Spin-3/2 Ising model on the lattice of A15 chains, with J₁, J₂, h and D

The infinite lattice of A15 chains has sites (0,2,−1), (2,−1,0), (2,1,0), (0,2,1), (−1,0,2), (1,0,2), repeated with periods (4,0,0), (0,4,0) and (0,0,4), with metric R² = x² + y² + z². Each site has a doubled spin S = ±1 or ±3, and H = Σ J SᵢSⱼ + Σ D Sᵢ² − Σ h Sᵢ, counting each pair once, with couplings labelled by symmetry class.

class | R² | example | pairs per site
1 | 4 | (2,−1,0) to (2,1,0) | 1
2 | 6 | (2,1,0) to (0,2,1) | 4

Bound the ground-state energy per site, E₀, for (J₁, J₂, h, D) = (3, 1, 39, 1), (5, 2, 54, 6) and (6, 4, 44, 1).

With spatial averages M = ⟨S⟩, Q = ⟨S²⟩ and C = ⟨SᵢSⱼ⟩, the energy per site is E = J₁C₁ + 4J₂C₂ − hM + DQ. An inequality that holds in every state of a small cluster can be averaged over all the cluster's symmetry images. That makes it a linear constraint on these moments in any configuration, periodic or not. Below, a, b, c, … are the values on a cluster's sites, in order, and brackets give the classes of their pairs. Each step adds a constraint that the last optimum violates, and minimizes E again. The steps were picked from a wider search, with the final certificate known.

For (3, 1, 39, 1), E = −39M + Q + 3C₁ + 4C₂. Term by term, E ≥ −179 at the moments (M, Q, C₁, C₂) = (3, 1, −9, −9).
On the site a (2,1,0), ⟨(a−2)²⟩ = 4 − 4M + Q ≥ 1, as the sum is odd, so L₁ = 3 − 4M + Q ≥ 0. It was −8 at the last optimum; now linear programming gives E ≥ −171 at (3, 9, −9, −9).
On (2,1,0), (0,2,1) [in class 2], −3a − 3b + ab ≥ −9 in all 4² states, so L₂ = 9 − 6M + C₂ ≥ 0. It was −18; now E ≥ −99 at (3, 9, −9, 9).
On (2,−1,0), (2,1,0) [in class 1], −3a − 3b + ab ≥ −9 in all 4² states, so L₃ = 9 − 6M + C₁ ≥ 0. It was −18; now E ≥ −62 at (0, 1, −9, −9).
On the tetrahedron a (2,−1,0), b (2,1,0), c (1,0,2), d (3,0,2) [ab, cd in class 1; ac, ad, bc, bd in 2], ⟨(a+b+c+d−7)²⟩ = 49 − 56M + 4Q + 4C₁ + 8C₂ ≥ 1, so L₄ = 12 − 14M + Q + C₁ + 2C₂ ≥ 0. It was −14; now E ≥ −201/4 at (9/4, 6, 9/2, 9/2).
On the sites of L₄, ⟨(a+b+c+d−9)²⟩ = 81 − 72M + 4Q + 4C₁ + 8C₂ ≥ 1, so L₅ = 20 − 18M + Q + C₁ + 2C₂ ≥ 0. It was −1; now E ≥ −50 at (2, 7, 3, 3).
The certificate is E + 50 = 2L₂ + 2L₃ + (3/4)L₄ + (1/4)L₅, in which no term is negative. From above, a search of periodic cells suggests S = −1 at (1,0,−2), (−2,−1,0), (2,5,0), (0,2,1), (3,0,2), (0,−2,3); otherwise S = +3, with periods (4,4,4), (4,−4,4), (−4,4,4) (24-site cell). Per cell SᵢSⱼ sums to 72 over 24 and 288 over 96 pairs, which matches the optimum, so E₀ = −50.
Relative to the ordering energy (a uniformly random configuration’s energy minus this one’s), 5 + 50 = 55, the gap went 235%, 220%, 89%, 22%, 0.45%, 0, and dropping one constraint reopens it to 3.6% (L₂), 26% (L₃), 11% (L₄) or 0.45% (L₅). For general couplings the multipliers are 4J₂ − 2D on L₂, J₁ − D on L₃, (6J₁ + 24J₂ − h)/4 on L₄ and (h + 4D − 6J₁ − 24J₂)/4 on L₅. Varying D alone, the proof holds for 3/4 ≤ D ≤ 2. Below 3/4 the structure is beaten by S = −3 at (1,0,−2), (−2,−1,0), (2,5,0), (0,2,1), (3,0,2), (0,−2,3); otherwise S = +3, with periods (4,4,4), (4,−4,4), (−4,4,4) (24-site cell), with moments (3/2, 9, 0, 0).

For (5, 2, 54, 6), E = −54M + 6Q + 5C₁ + 8C₂. With L₁ to L₅, E ≥ −57 at (−1, 1, −9, −9).
On the sites of L₂, (a+b−1)² ≥ 1 gives L₆ = −2M + Q + C₂ ≥ 0. It was −6; now E ≥ −51 at (1/2, 1, −6, 0).
On the sites of L₃, (a+b−3)² ≥ 1 gives L₇ = 4 − 6M + Q + C₁ ≥ 0. It was −4; now E ≥ −195/4 at (−1/8, 17/4, −9, −9/2).
On the sites of L₄, ⟨(a+b+c+d−5)²⟩ = 25 − 40M + 4Q + 4C₁ + 8C₂ ≥ 1, so L₈ = 6 − 10M + Q + C₁ + 2C₂ ≥ 0. It was −13/2; now E ≥ −37 at (3/2, 3, 2, 2).
The certificate is E + 37 = L₁ + L₄ + L₇ + 3L₈. Take S = +3 at (−1,0,−2), (2,−1,0), (0,2,1), (5,0,2), (0,−2,3), (2,1,4); otherwise S = +1, with periods (4,4,4), (4,−4,4), (−4,4,4) (24-site cell). Per cell SᵢSⱼ sums to 48 over 24 and 192 over 96 pairs, which matches the optimum, so E₀ = −37.
Relative to the ordering energy, 30 + 37 = 67, the gap went 30%, 21%, 18%, 0, and dropping one constraint reopens it to 3.0% (L₁), 1.5% (L₄), 3.0% (L₇) or 18% (L₈). As M = 3/2 − (1/4)L₄ + (1/4)L₈, any configuration within ε of E₀ has 3/2 − (1/4)ε ≤ M ≤ 3/2 + (1/12)ε.

For (6, 4, 44, 1), E = −44M + Q + 6C₁ + 16C₂. With L₁ to L₈, E ≥ −681/5 at (−6/5, 9, −9, −9).
On (2,−1,0), (2,1,0), (1,0,2) [ab in 1; ac, bc in 2], (a+b+c−2)² ≥ 1 gives L₉ = 3 − 12M + 3Q + 2C₁ + 4C₂ ≥ 0. It was −48/5; now E ≥ −117 at (0, 9, 3, −9).
On (2,1,0), (0,2,1), (1,0,2) [all pairs in class 2], (a+b+c−2)² ≥ 1 gives L₁₀ = 1 − 4M + Q + 2C₂ ≥ 0. It was −8; now E ≥ −101 at (0, 9, −5, −5).
On the tetrahedron a (2,−1,0), b (2,1,0), c (1,0,2), d (3,0,2), add these lines, whose means follow the arrows:
  −3(a + b + c + d) → −12M
  ab + cd → 2C₁
  ac + ad + bc + bd → 4C₂
Over 4⁴ states the least sum is −18, so L₁₁ = 9 − 6M + C₁ + 2C₂ ≥ 0. It was −6; now E ≥ −65 at (1, 9, 3, −3).
The certificate is E + 65 = 2L₁₀ + 6L₁₁ + (9 − Q). Take S = −3 where 2x + y + z ≡ 1, 3 mod 8; otherwise S = +3 (12-site cell). Per cell SᵢSⱼ sums to 36 over 12 and −144 over 48 pairs, which matches the optimum, so E₀ = −65.
Relative to the ordering energy, 5 + 65 = 70, the gap went 102%, 74%, 51%, 0, and dropping one constraint reopens it to 23% (L₁₀) or 51% (L₁₁). For general couplings the multipliers are (h − 2J₁ − 8J₂)/4 on L₂, (24J₂ − 6J₁ − h)/8 on L₁₀, J₁ on L₁₁ and (24J₂ − 6J₁ − h − 8D)/8 on (9 − Q). Varying h alone, the proof holds for 44 ≤ h ≤ 52.

The searches whose results were kept took 0.3 s.